Two charged anyons with statistics parameter 1/2 in a trap, between two solvable couplings

Two anyons in a plane gain the phase exp(iπα), α = 1/2, on exchange, and their wavefunction vanishes at contact. They have H = ½(p₁² + p₂² + r₁² + r₂²) + V in oscillator units, with V = 0.25/r at distance r. E is the lowest level with relative angular momentum α and an unexcited centre of mass.

Bounds are rounded outwards (lower ones down, upper ones up), and λ's fraction of the way between the solvable couplings is rounded down. Relative errors come from the printed numbers.

Write the state as f(r) times the free r^(1/2) exp(−r²/4). On f, H = 5/2 + K + V, and means ⟨…⟩ have the weight r² exp(−r²/2). Here Krᵏ = k rᵏ − k(k + 1) rᵏ⁻². With V = λ/r and ε = E − 5/2, f = Σcₖrᵏ needs k(k + 1)cₖ = λcₖ₋₁ + (k − 2 − ε)cₖ₋₂, with c₀ = 1.

At λ = 0, f = 1 has ε = 0.

To end at degree 1 the series needs ε = 1, and then c₁ = (1/2)λ and c₂ = −1/6 + (1/12)λ². The largest zero of c₂, λ² = 2, λ ≈ 1.41421, gives the nodeless ground state f ≈ 1 + 0.7071r.

ε(λ) is concave, being a minimum of linear functions, and λ = 0.25 lies at least 0.17677 of the way from 0 to 1.41421, so ε ≥ 0.17677 ≥ 0.176. The two exact states, used as trial states, give the tangents 0.25 × 0.79788 ≤ 0.1995 and 1 − 1.16421 × 0.63278 ≤ 0.2634, whose slopes are their means of 1/r. The chord can be rescaled. Give the first problem 0.84 of the relative kinetic energy and 0.762 of the trap, and the second the rest. They use 1.41421(0.16³ × 0.238)^¼ ≈ 0.2499 of λ, so ε ≥ (3/2)√(0.84 × 0.762) + (5/2)√(0.16 × 0.238) − 3/2 ≥ 0.1879.

At λ = 0.25 itself, take ε = 0.031, the best from a scan, and stop at degree 1, working with exact coefficients and rounding only for display:
f ≈ 1 + 0.125r
(K + V − 0.031)f ≈ 0.0002500 + 0.1211r.
Both are positive, so Barta gives ε ≥ 0.031.

⟨Krᵏ⟩ = 0 and ⟨r⟩ = μ = 2√(2/π) ≈ 1.595769 give ⟨r²⟩ = 3. So Barta's unrounded f has ⟨f²⟩ ≈ 1.4458, mean 0.031 + 0.165311 and variance 0.003181. The second level is 2 at λ = 0, and it rises with λ, so Temple subtracts 0.003181/(2 − 0.196311).

Against the estimate ε ≈ 0.19477430 from 14 powers:
method | ε | relative error
chord | ≥ 0.176 | 9.6%
rescaled chord | ≥ 0.1879 | 3.5%
series of degree 1 | ≥ 0.031 | 84%
Temple | ≥ 0.19454 | 0.12%
better tangent | ≤ 0.1995 | 2.4%
mean of Barta's f | ≤ 0.1964 | 0.83%
Hence 2.69454 ≤ E ≤ 2.6964.